21 electrons in a two-dimensional parabolic dot

N = 21 electrons have H = Σ½(pᵢ² + rᵢ²) + ΣV(rᵢⱼ) on ℝ², in oscillator units, with V = 10/r for each of 210 pair distances r. The ratio of the oscillator length to the effective Bohr radius is thus 10. E is the ground-state energy.

Bounds are rounded outwards (lower ones down, upper ones up), and the constants in the tangent and Onsager bounds in the safe direction. Gaps come from the printed numbers.

Filling shells gives 2 × 1 + 4 × 2 + 6 × 3 + 8 × 4 + 1 × 5 = 65 for V = 0, of which 64 is internal. Keeping fractions x of the internal kinetic energy and y of the trap leaves 64√(xy).

Tangent: convexity in r² gives 1/r ≥ 3/(2 × 6) − r²/(2 × 6³). Over 210 pairs that uses 21 × 10/6³ ≤ 0.97223 of the trap, so E ≥ 1 + 64√0.02777 + 3150/6, at least 536.66.

Pairs: give them 0.9 of the kinetic energy and 0.99 of the trap, as 1.8p²/21 + 0.99r²/42 + 10/r each. Its levels are certified to be at least 2.5928 if even and 2.5953 if odd, and the Young diagram [2¹⁰,1] allows the most even pairs, (210 − 90)/2 = 60. So E ≥ 1 + 64√(0.1 × 0.01) + 60 × 2.5928 + 150 × 2.5953 ≥ 547.88. Giving them everything, as Hall and Post do, yields 548.64, which is better.

Onsager: centre a countercharge 21 on the centre of mass, ρ = 0, with surface density ∝ √(8² − ρ²). In the plane its potential is at least 15.75π(1 − ρ²/128)/8, and its self-energy is 132.3π/8. Spreading each electron on a sphere of radius 8/√63 costs at most √63/8. As field energy is positive, ΣV + 0.966408 × ½Σρᵢ² ≥ 10 × (77.9311 − 20.8353) up to rounding, so E ≥ 1 + 64√0.033592 + 570.9580, at least 583.68.

From above, average the C(10, 1) determinants of least quanta at internal frequency Ω. By relative quanta q, with 1/r in units of √(πΩ/2):
q | pairs | ⟨1/r⟩ | product
0 | 1365/64 | 1 | 21.328
1 | 2373/32 | 1/2 | 37.078
2 | 1491/64 | 1/2 | 11.648
3 | 54 | 3/8 | 20.250
4 | 795/64 | 3/8 | 4.658
5 | 657/32 | 5/16 | 6.416
6 | 189/64 | 5/16 | 0.923
7 | 21/16 | 35/128 | 0.359
The sum is 102.660, so the energy is 1 + 32(Ω + 1/Ω) + 1286.652√Ω, and Ω = 0.13 gives E ≤ 715.23.

Relative to the shift 715.23 − 65, the gaps are 27% for the tangent, 26% for pairs and 20% for Onsager, so 583.68 ≤ E ≤ 715.23.

For other N:
N | free | tangent point | tangent bound | radius | Onsager | Ω | upper
10 | 22 | 4.7 | 148.64 | 6.3 | 143.50 | 0.16 | 196.43
20 | 60 | 5.9 | 493.59 | 7.85 | 533.49 | 0.13 | 657.09
22 | 70 | 6.1 | 581.13 | 8.1 | 635.91 | 0.13 | 775.18
42 | 182 | 7.55 | 1739.69 | 10.05 | 2041.95 | 0.12 | 2344.14